Conditions for an energy difference from 2-RDM bounds: 8 electrons in 6 orbitals of thioacetone with its C2–C3 bond stretched to 1.70 Å

Thioacetone (C₃H₆S, SMILES CC(C)=S, with its heavy atoms numbered from the left), with its C2–C3 bond stretched from 1.49 to 1.70 Å. Its heavy atoms lie in the xy plane. Bond lengths in Å: C2–S 1.62. We keep 8 electrons in 6 localized RHF/6-31G* orbitals, and freeze the other 32. Filled in the mean field: 1 = s(S), 2 = πz(C2–S), 3 = σ(C2–C3), 4 = p(S). Empty: 5 = σ*(C2–C3), 6 = πz*(C2–S).

H = Σ h_pq E_pq + ½ Σ (pq|rs)(E_pq E_rs − δ_qr E_ps), where E_pq = a_p†a_q + b_p†b_q, and a and b annihilate up and down electrons. Our bounds are for this finite model, defined by these rounded integrals, with h_pq = h_qp, (pq|rs) = (qp|rs) = (rs|pq) and all others zero. Repulsion integrals under 3 were replaced by their mean field. All energies are in millihartree.
h11 = −3210, h22 = −2820, h33 = −2782, h44 = −2824, h55 = −2052, h66 = −2548, h13 = 38, h14 = −18, h15 = −3, h26 = 92, h34 = −88, h35 = −268, h45 = 35
(11|11) = 556, (11|22) = 380, (11|33) = 206, (11|44) = 457, (11|55) = 208, (11|66) = 325, (22|22) = 405, (22|33) = 302, (22|44) = 369, (22|55) = 298, (22|66) = 392, (33|33) = 643, (33|44) = 236, (33|55) = 590, (33|66) = 402, (44|44) = 461, (44|55) = 236, (44|66) = 323, (55|55) = 591, (55|66) = 397, (66|66) = 471
(12|12) = 52, (14|14) = 89, (15|15) = 3, (16|16) = 38, (23|23) = 10, (24|24) = 18, (25|25) = 7, (26|26) = 110, (34|34) = 3, (35|35) = 154, (36|36) = 26, (45|45) = 8, (46|46) = 9, (56|56) = 22
(11|15) = 10, (11|26) = −103, (11|34) = 6, (11|35) = 30, (11|45) = −32, (22|13) = −5, (22|26) = −11, (22|34) = 12, (22|35) = 62, (22|45) = −6, (33|13) = −6, (33|14) = 9, (33|15) = −10, (33|26) = 107, (33|34) = −9, (33|35) = 23, (33|45) = 34, (44|13) = −3, (44|15) = 4, (44|26) = −65, (44|34) = 11, (44|35) = 34, (44|45) = −25, (55|13) = −5, (55|14) = 6, (55|15) = −9, (55|26) = 103, (55|34) = −8, (55|35) = 4, (55|45) = 35, (66|13) = −6, (66|26) = 75, (66|34) = 10, (66|35) = 104, (66|45) = 7
(12|16) = −43, (13|35) = −4, (14|15) = −14, (14|35) = −3, (15|26) = −4, (16|36) = −5, (16|56) = −3, (23|25) = 7, (23|36) = 15, (23|56) = 13, (24|46) = −11, (24|56) = 3, (25|36) = 12, (25|56) = 11, (26|35) = 41, (26|45) = 19, (34|35) = 15, (35|45) = −6, (36|56) = 22

Let Δ be the energy of the lowest triplet with 8 electrons less that of the lowest singlet with 8, which is a spin gap within these orbitals. The difference of two lower bounds only estimates Δ. A rigorous window takes each lower bound against the other state's upper bound, so its width is the sum of the two gaps. Which conditions narrow it? The variational 2-RDM (two-electron reduced density matrix) lower bound, or bootstrap, is a semidefinite program. Its unknowns are the one- and two-body moments (expectation values), and it minimizes ⟨H⟩ under conditions that the true state meets. The moments that it finds, the minimizer, need not be those of any state. They can be taken real, and averaged over spin rotations and the changes of orbitals' signs that leave H unchanged. For an open shell, averaging over rotations makes the program smaller but the bound weaker. We start with the sum rules ⟨N⟩ = 8, ⟨E_pq N⟩ = 8⟨E_pq⟩ and ⟨S²⟩ = 0 for the singlet, or ⟨N⟩ = 8, ⟨E_pq N⟩ = 8⟨E_pq⟩ and ⟨S²⟩ = 2 for the triplet, and with ⟨O†O⟩ ≥ 0 for every O that removes two electrons (the P condition), adds two (Q) or moves one (G). At each step we try further conditions, going on to larger ones, up to a limit, if none gains much. We shortlist them by their results, and from that list keep for both states the cheapest that narrows the window at least three quarters as much as the best. Where a cost differs between the states we give the larger.

For orbital 1, say, n1 = E11, m1 = 2 − n1, q1 = n1 − 1, S1 is its spin, and z1, s1 and d1 project on zero, single and double occupation. Numbers are computed in floating point unless they are called proved. Proved bounds are rounded outwards. Unproved energies and gains can be off by 1 in their last digit, as we round them so that they add up. Working uses the printed numbers, an expectation value given without working uses the unrounded moments, and a 0 may be a small number rounded.

The upper bounds come from trial states. Their main configurations are given as the number of electrons in each orbital, with their weights rounded down.
With 8 electrons, the lowest singlet eigenvector is at −13794.245, with 222200 94.7%, 202202 3.0%, 220220 1.1%, 212201 0.46%, 211211 0.32%, 212111 0.09%.
With 8 electrons, the lowest triplet eigenvector is at −13640.289, with 222101 88.8%, 212102 7.4%, 221201 1.5%, 220121 1.0%, 221111 0.78%, 210122 0.10%.
They put Δ at 153.956.

Step 1. P, Q and G leave gaps of 1.966 and 7.399. So the difference of the two lower bounds has an error of −5.433, and the window on Δ has width 9.365.

We look at the singlet. We show a few of the moments, rounded, in units of 10⁻⁴. We mostly pick ones that differ a lot from the trial state's, or that a test below depends on.
moment | meaning | trial state | minimizer
z3 | σ(C2–C3) empty | 119 | 135
m2m3 | holes in πz(C2–S) times holes in σ(C2–C3) | 54 | 139
m3n6 | holes in σ(C2–C3) times electrons in πz*(C2–S) | 67 | 152
n5n6 | electrons in σ*(C2–C3) times electrons in πz*(C2–S) | 67 | 159
S3·S6 | spin correlation of σ(C2–C3) and πz*(C2–S) | 7 | 14
E53² | a pair from σ(C2–C3) to σ*(C2–C3) | −2137 | −2238
E62² | a pair from πz(C2–S) to πz*(C2–S) | −3427 | −3529
Against the trial state, the minimizer changes the terms of H that move no electrons by +2.61. Among the others, it saves most on moving a pair from σ(C2–C3) to σ*(C2–C3) (−1.55), then a pair from πz(C2–S) to πz*(C2–S) (−1.13), then two electrons from πz(C2–S) and σ(C2–C3) to σ*(C2–C3) and πz*(C2–S) (−1.02).
With K = n5 + n6 electrons excited, ⟨K(K − 1)⟩/⟨K⟩ would be 1 for double excitations alone. It is 1.00 in the trial state and 1.19 in the minimizer, whose excitations come in larger bunches.

To find the numbered tests, we scan thousands of simple inequalities at the minimizer, and pick a few that it breaks, favouring short ones with a large estimated gain.

(1) The spin of πz*(C2–S) can couple to σ(C2–C3) only while that holds one electron, and S3·S6 is −¾ in a singlet and ¼ in a triplet. So S3·S6 ≤ ¼ s3.
⟨¼ s3 − S3·S6⟩ = ¼(22) − 14 = −8.5, which is impossible. The trial state gives 2.3.

We look at the triplet.
moment | meaning | trial state | minimizer
q4 | excess electrons in p(S) | 155 | 794
s4 | p(S) singly occupied | 9827 | 9191
m3n5 | holes in σ(C2–C3) times electrons in σ*(C2–C3) | 548 | 931
S4·S5 | spin correlation of p(S) and σ*(C2–C3) | 0 | 90
E53² | a pair from σ(C2–C3) to σ*(C2–C3) | −2083 | −2771
Against the trial state, the minimizer changes the terms of H that move no electrons by +3.11. Among the others, it saves most on moving a pair from σ(C2–C3) to σ*(C2–C3) (−10.59).

(2) An odd number of electrons in σ(C2–C3), p(S) and σ*(C2–C3) leaves a net spin. With Y = m3 − q4 − n5 and T = S3 − S4 + S5, Y + 2Tz is odd, so its square is at least 1, and averaging over rotations gives 3Y² + 4T² ≥ 3.
⟨Y²⟩ = ⟨1 + m3 + n5 + 2 z3 − s4 + 2 d5 − 2 m3q4 − 2 m3n5 + 2 q4n5⟩ = 10000 + 667 + 515 + 2(209) − 9191 + 2(225) − 2(275) − 2(931) + 2(68) = 583
⟨T²⟩ = ⟨¾ s3 + ¾ s4 + ¾ s5 − 2 S3·S4 + 2 S3·S5 − 2 S4·S5⟩ = ¾(250) + ¾(9191) + ¾(65) − 2(90) + 2(−30) − 2(90) = 6709.5
⟨3Y² + 4T² − 3⟩ = 3(583) + 4(6709.5) − 30000 = −1413, which is impossible. The trial state gives 177.

(3) The spin of p(S) can couple to σ*(C2–C3) only while that holds one electron. So S4·S5 ≤ ¼ s5.
⟨¼ s5 − S4·S5⟩ = ¼(65) − 90 ≈ −74, which is impossible. The trial state gives 24.5. Mixing in 74/98.5 ≈ 75% of the trial state would repair it, so alone it can close at most that much of the gap.

Erdahl's T1 condition is ⟨O†O + OO†⟩ ≥ 0 for any sum O of products of three annihilators. The three-body terms cancel. T2 is like T1, but for products of a creator followed by two annihilators. T2′ extends T2 by letting each of its two squares add its own single annihilators, on any of the same orbitals, to O. Braces limit O to some orbitals. Three sets in braces give the orbitals for each of O's three factors. Doublet or quartet limits O to that spin. We can ask that a few orbitals have a positive reduced density matrix, with only the electron numbers and spins that the other orbitals can complete. Its higher moments are new unknowns, shared with any other condition on those orbitals.
A condition's cost is its number of Lagrange multipliers: one for an equation or inequality, and r(r + 1)/2 for each spin block with r rows, which makes 2034 for P, Q and G. Its gain is the rise in the bound when we add it and solve again.
To search for good orbitals for a type of condition, we estimate the gains of many choices for one state, solve with up to three of the most promising, and list the best for that state. Other candidates may just take the orbitals of a numbered test. In all we solve with 14 conditions, and list 8.
condition | cost | singlet's gain | triplet's gain | error | width
(3) alone | 1 | 0.000 | 0.412 | −5.021 | 8.953
density matrix of {4,5} | 15 | 0.000 | 0.459 | −4.974 | 8.906
(1) for every choice of orbitals | 30 | 0.126 | 2.150 | −3.409 | 7.089
T2 on {3,6} | 39 | 0.065 | 0.648 | −4.850 | 8.652
quartet T1 on {1,2,3,4,5} | 55 | 0.000 | 0.000 | −5.433 | 9.365
T2 on {2,6}†{5}{3,4,5} | 65 | 0.653 | 2.797 | −3.289 | 5.915
T2′ on {4,6}†{3}{5} | 81 | 0.061 | 1.859 | −3.635 | 7.445
density matrix of {3,4,5} | 91 | 0.166 | 3.093 | −2.506 | 6.106
We keep T2 on {2,6}†{5}{3,4,5}, and the gaps become 1.313 and 4.602.

Step 2. The triplet has the larger gap.
moment | meaning | trial state | minimizer
q4 | excess electrons in p(S) | 155 | 453
s4 | p(S) singly occupied | 9827 | 9533
S3·S4 | spin correlation of σ(C2–C3) and p(S) | 15 | 86
S4·S5 | spin correlation of p(S) and σ*(C2–C3) | 0 | 78
E53² | a pair from σ(C2–C3) to σ*(C2–C3) | −2083 | −2386

The negative eigenvalues of the whole T1 matrix, over spin orbitals, add up to −460 in those units, with most weight on products of the orbitals 345 (40%), 356 (14%), 456 (7%) and 335 (7%). Those of T2 add up to −1713, led by 4†35 (12%), 5†45 (11%), 3†34 (10%) and 5†56 (6%).

(4) This tests the amplitude for moving an electron from σ(C2–C3) to p(S) with the T2′ operators u = E43a5, v = E45a3 and w = q2a5, writing (u,v) for ⟨u†v + vu†⟩.
(u,u) = ⟨½ m3 + ½ n5 + ½ m3q4 − ½ m3n5 − ½ q4n5 − 2 S3·S4⟩ = ½(590) + ½(440) + ½(218) − ½(746) − ½(46) − 2(86) = 56
(v,v) = ⟨½ m3 + ½ n5 + ½ m3q4 − ½ m3n5 − ½ q4n5 − 2 S4·S5⟩ = ½(590) + ½(440) + ½(218) − ½(746) − ½(46) − 2(78) = 72
(w,w) = ⟨1 − m2 + 2 z2⟩ = 10000 − 825 + 2(14) = 9203
(u,v) = ⟨−¼ m3 − ¼ n5 − ¼ m3q4 + ¼ m3n5 + ¼ q4n5 + S3·S4 − S3·S5 + S4·S5⟩ = −¼(590) − ¼(440) − ¼(218) + ¼(746) + ¼(46) + 86 − (−21) + 78 = 71
(u,w) = ⟨E43 − E43m2⟩ = 1245 − (−5) = 1250
(v,w) = ⟨−½ E43 + ½ E43m2⟩ = −½(1245) + ½(−5) = −625
For O = 6u − 3v − w, (O,O) = 36(56) + 9(72) + 9203 − 36(71) − 12(1250) + 6(−625) = −9439, which is impossible. The trial state gives 2392. So alone it can close at most 9439/11831 ≈ 80% of the gap.

(5) W = S5·S6 − 3 S4·S5 vanishes unless σ*(C2–C3) has an unpaired electron. If only orbital 6 has one too, W ≥ −¾, and if only 4 has, W ≥ −¾. If both have, W is −½ in the quartet and ½ ± ½√13 in the doublets. So, rounding down, W ≥ −(11/8) s5.
⟨(11/8) s5 + S5·S6 − 3 S4·S5⟩ = (11/8)(105) + (−48) − 3(78) ≈ −138, which is impossible. The trial state gives 91. So alone it can close at most 138/229 ≈ 60% of the gap.

We solve with 12 conditions, and list 7.
condition | cost | singlet's gain | triplet's gain | error | width
(5) alone | 1 | 0.000 | 0.296 | −2.993 | 5.619
(4) alone | 1 | 0.000 | 0.781 | −2.508 | 5.134
quartet T1 on {1,2,3,4,5} | 55 | 0.000 | 0.000 | −3.289 | 5.915
density matrix of {3,4,5} | 91 | 0.067 | 2.271 | −1.085 | 3.577
T2′ on {2,4}†{5}{2,3} | 146 | 0.000 | 0.876 | −2.413 | 5.039
T2′ on {3,4,5}†{5}{3,4} | 192 | 0.001 | 1.269 | −2.021 | 4.645
T2 on {3,4,5}†{3,4}{3,5} | 276 | 0.003 | 1.345 | −1.947 | 4.567
We keep the density matrix of {3,4,5}, and the gaps become 1.246 and 2.331.

Step 3. The triplet has the larger gap.
moment | meaning | trial state | minimizer
q4 | excess electrons in p(S) | 155 | 326
s4 | p(S) singly occupied | 9827 | 9657
m2q4 | holes in πz(C2–S) times excess electrons in p(S) | 2 | 106
E53 | an electron from σ(C2–C3) to σ*(C2–C3) | −848 | −832
E53² | a pair from σ(C2–C3) to σ*(C2–C3) | −2083 | −2155

We solve with 8 conditions, and list 4.
condition | cost | singlet's gain | triplet's gain | error | width
T2 on {3,6} | 39 | 0.043 | 0.000 | −1.128 | 3.534
density matrix of {3,5,6} | 91 | 0.528 | 0.895 | −0.718 | 2.154
quartet T1 | 210 | 0.000 | 0.000 | −1.085 | 3.577
T2′ on {3,5}†{6}{3,4,5} | 231 | 0.076 | 0.195 | −0.966 | 3.306
We keep the density matrix of {3,5,6}, and the gaps become 0.718 and 1.436.

Step 4. The triplet has the larger gap.
moment | meaning | trial state | minimizer
q4 | excess electrons in p(S) | 155 | 207
s4 | p(S) singly occupied | 9827 | 9775
m2n5 | holes in πz(C2–S) times electrons in σ*(C2–C3) | 28 | 68
E62E53 | electrons from πz(C2–S) to πz*(C2–S) and from σ(C2–C3) to σ*(C2–C3) | −52 | −165
E62E54 | electrons from πz(C2–S) to πz*(C2–S) and from p(S) to σ*(C2–C3) | 23 | −166

We solve with 21 conditions, and list 9.
condition | cost | singlet's gain | triplet's gain | error | width
T2 on {1,5} | 39 | 0.000 | 0.000 | −0.718 | 2.154
T2 on {1,6} | 39 | 0.000 | 0.000 | −0.718 | 2.154
T2 on {2,6}†{4}{3,5} | 46 | 0.000 | 0.127 | −0.591 | 2.027
density matrix of {2,4,6} | 91 | 0.000 | 0.094 | −0.624 | 2.060
T1 on {2,3,5,6} | 220 | 0.230 | 0.049 | −0.899 | 1.875
doublet T2 on {2,6}†{3,5}{1,3,4,5} | 300 | 0.157 | 0.445 | −0.430 | 1.552
T2 on {2,6}†{3,5}{1,3,4,5} | 355 | 0.157 | 0.445 | −0.430 | 1.552
density matrix of {3,4,5,6} | 507 | 0.157 | 0.736 | −0.139 | 1.261
T2′ on {2,5,6} | 606 | 0.000 | 0.023 | −0.695 | 2.131
We keep the density matrix of {3,4,5,6}, and the gaps become 0.561 and 0.700.

Step 5. The triplet has the larger gap. The unit is now 10⁻⁵.
moment | meaning | trial state | minimizer
q4 | excess electrons in p(S) | 1546 | 1790
q6 | excess electrons in πz*(C2–S) | 7613 | 7422
s4 | p(S) singly occupied | 98269 | 98021
s6 | πz*(C2–S) singly occupied | 92383 | 92530
E62E53 | electrons from πz(C2–S) to πz*(C2–S) and from σ(C2–C3) to σ*(C2–C3) | −518 | −1503

(6) X = m2 − q6, or 3 less the electrons in πz(C2–S) and πz*(C2–S), takes integer values, so X² ≥ X.
⟨X⟩ = ⟨m2 − q6⟩ = 7690 − 7422 = 268
⟨X²⟩ = ⟨1 + m2 + 2 z2 − s6 − 2 m2q6⟩ = 100000 + 7690 + 2(18) − 92530 − 2(7479) = 238
⟨½X(X − 1)⟩ = ½(238) − ½(268) = −15, which is impossible. The trial state gives 2.9. So alone it can close at most 15/17.9 ≈ 84% of the gap.

We solve with 15 conditions, and list 8.
condition | cost | singlet's gain | triplet's gain | error | width
(6) alone | 1 | 0.000 | 0.009 | −0.130 | 1.252
doublet T2 on {3,5}†{2,6}{3,5} | 136 | 0.121 | 0.029 | −0.231 | 1.111
T2 on {1,3,4,5}†{2,6}{2,6} | 146 | 0.058 | 0.033 | −0.164 | 1.170
quartet T1 | 210 | 0.000 | 0.000 | −0.139 | 1.261
density matrix of {2,3,5,6} | 507 | 0.484 | 0.459 | −0.164 | 0.318
T1 on {2,3,4,5,6} | 875 | 0.304 | 0.297 | −0.146 | 0.660
T1 on {2,6}{3,4,5}{1,2,3,5,6} | 940 | 0.279 | 0.305 | −0.113 | 0.677
T2′ on {2,3,4,5}†{2,6}{2,3,5,6} | 1921 | 0.334 | 0.272 | −0.201 | 0.655
We keep the density matrix of {2,3,5,6}, and the gaps become 0.077 and 0.241. The window is narrower, but the two errors cancel less well than before.

For comparison, P, Q and G would leave 0.244 and 1.490 with all of T1 at a cost of 2695, or 0.012 and 0.656 with all of T2′ at a cost of 30201.

For the member of the multiplet with Sz = S, which S₊ annihilates, instead of the average over rotations, P, Q and G alone would cost 5772 and leave an energy gap of 0.137 for the triplet.

For the conditions that we kept, the Lagrange multipliers write H as a constant plus terms with nonnegative expectation values (a sum-of-squares certificate, too long to print). Rounding them and the trial states, checking in exact arithmetic and rounding the result outwards proves −13794.322 ≤ E(singlet) ≤ −13794.244 and −13640.531 ≤ E(triplet) ≤ −13640.289.
So 153.713 ≤ Δ ≤ 154.033.